Ground state of a quantum graph with two independent loops and six Dirichlet ends

The wires are AB, AC, BC, BD, BE, DF, EJ, FG, FI, GH, HJ, HK, AO, CO, DO, EO, GO, JO of length 1. On each, the Hamiltonian is −d²/dx². At an end marked O, ψ = 0. At the vertices A to K, ψ is continuous and its outgoing slopes add up to zero. Bound the lowest level λ₁.

Bounds are rounded outwards (lower ones down, upper ones up), and the tabulated energies are rounded up. Gaps come from the printed bounds.

The total length is 18, and cutting FI or HK would isolate a part from O, so rearrangement onto an interval with one free end gives λ₁ ≥ π²/1296 ≥ 0.00761.

The torsion function w solves −w″ = 1. Its vertex values, named after the vertices, obey Σ(own − neighbour's)/ℓ = Σℓ/2, summed over a vertex's wires, of lengths ℓ:

6A − 2B − 2C = 3
−A + 4B − C − D − E = 2
−2A − 2B + 6C = 3
−2B + 6D − 2F = 3
−2B + 6E − 2J = 3
−2D + 6F − 2G − 2I = 3
−2F + 6G − 2H = 3
−2G + 6H − 2J − 2K = 3
−2F + 2I = 1
−2E − 2H + 6J = 3
−2H + 2K = 1

So (A, B, C, D, E, F, G, H, I, J, K) = (274, 359, 274, 347, 289, 493, 387, 479, 556, 319, 542)/126.

wire | ℓ | w, with x from the first end | maximum | ∫w | ∫w²
AB | 1 | 137/63 + 74x/63 − x²/2 | 2.849 at B | 109/42 | 6.77
AC | 1 | 137/63 + x/2 − x²/2 | 2.300 at x = 1/2 | 2.258 | 5.10
BC | 1 | 359/126 − 11x/63 − x²/2 | 2.849 at B | 109/42 | 6.77
BD | 1 | 359/126 + 17x/42 − x²/2 | 2.931 at x = 17/42 | 2.885 | 8.32
BE | 1 | 359/126 − x/18 − x²/2 | 2.849 at B | 2.655 | 7.07
DF | 1 | 347/126 + 209x/126 − x²/2 | 3.913 at F | 41/12 | 11.79
EJ | 1 | 289/126 + 31x/42 − x²/2 | 2.566 at x = 31/42 | 2.496 | 6.24
FG | 1 | 493/126 − 43x/126 − x²/2 | 3.913 at F | 3.575 | 12.84
FI | 1 | 493/126 + x − x²/2 | 4.413 at I | 4.246 | 18.05
GH | 1 | 43/14 + 155x/126 − x²/2 | 3.802 at H | 3.520 | 12.44
HJ | 1 | 479/126 − 97x/126 − x²/2 | 3.802 at H | 13/4 | 10.70
HK | 1 | 479/126 + x − x²/2 | 4.302 at K | 4.135 | 17.12
AO | 1 | 137/63 − 211x/126 − x²/2 | 2.175 at A | 1.171 | 1.77
CO | 1 | 137/63 − 211x/126 − x²/2 | 2.175 at C | 1.171 | 1.77
DO | 1 | 347/126 − 142x/63 − x²/2 | 2.754 at D | 1.460 | 2.77
EO | 1 | 289/126 − 113x/63 − x²/2 | 2.294 at E | 1.230 | 1.95
GO | 1 | 43/14 − 18x/7 − x²/2 | 43/14 at G | 34/21 | 3.41
JO | 1 | 319/126 − 128x/63 − x²/2 | 2.532 at J | 1.349 | 2.36

For a positive function, the least value of −w″/w is a lower bound (Barta), so λ₁ ≥ 1/max w ≥ 0.2266. As a trial state, w gives λ₁ ≤ ∫w/∫w² ≈ 45.627/137.24, at most 0.3325.

A bound on λ₂ comes from the trace of the Green function. Between vertices it is the inverse R of the conductance matrix, and 504R has the lower triangle

A: 247
B: 116 232
C: 121 116 247
D: 50 100 50 256
E: 46 92 46 44 232
F: 34 68 34 164 40 424
G: 18 36 18 72 36 180 288
H: 20 40 20 52 68 116 180 424
I: 34 68 34 164 40 424 180 116 928
J: 22 44 22 32 100 52 72 164 52 256
K: 20 40 20 52 68 116 180 424 116 164 928

Setting ψ = 0 at all vertices lowers no level, and reduces Σ1/λₙ by T = Σℓ(Rᵤᵤ + Rᵤᵥ + Rᵥᵥ)/3 = (595 + 615 + 595 + 588 + 556 + 844 + 588 + 892 + 1776 + 892 + 844 + 1776 + 247 + 247 + 256 + 232 + 288 + 256)/1512 = 1343/168. It leaves the lowest levels π² and π². So 1/λ₁ ≤ T + 1/π², or λ₁ ≥ 0.1235, and 1/λ₂ ≤ T + 2/π² − 1/0.3325, or λ₂ ≥ 0.192. That fails to clear 0.3325.

Grounding one more vertex (ψ = 0 there) gives a lowest level of at most λ₂. The new torsion function peaks at 4.126 for A, 3.810 for B, 4.126 for C, 3.742 for D, 4.017 for E, 3.231 for F, 2.493 for G, 3.373 for H, 15/4 for I, 3.898 for J and 31/8 for K. With G grounded it has A = 571/288, B = 355/144, C = 571/288, D = 143/72, E = 275/144, F = 287/144, H = 271/144, I = 359/144, J = 127/72, K = 343/144 and peaks at I, so Barta gives λ₂ ≥ 0.401.

With more digits, the energy of w is 45.6270/137.235 ≈ 0.332473, and its variance is 18/137.235 − 0.332473² ≈ 0.02062. Temple's bound is 0.332473 − 0.02062/(0.401 − 0.332473), so λ₁ ≥ 0.0315, no better than Barta's 0.2266. Each further step solves −v″ = w and replaces w by v. The table gives its energy and variance, and Temple's bound both with λ₂ ≥ 0.401 and with λ₂ ≥ 0.633, which an exact count of levels proves.

step | upper | variance | lower, with 0.401 | with 0.633 | smaller gap/upper | time so far
1 | 0.33248 | 0.02062 | 0.0315 | 0.2638 | 21% | <1 ms
2 | 0.3197 | 0.001164 | 0.3053 | 0.3159 | 1.2% | 3 ms
3 | 0.31724 | 0.000245 | 0.31431 | 0.31646 | 0.25% | 6 ms
4 | 0.31671 | 5.38×10⁻⁵ | 0.31607 | 0.31653 | 0.057% | 8 ms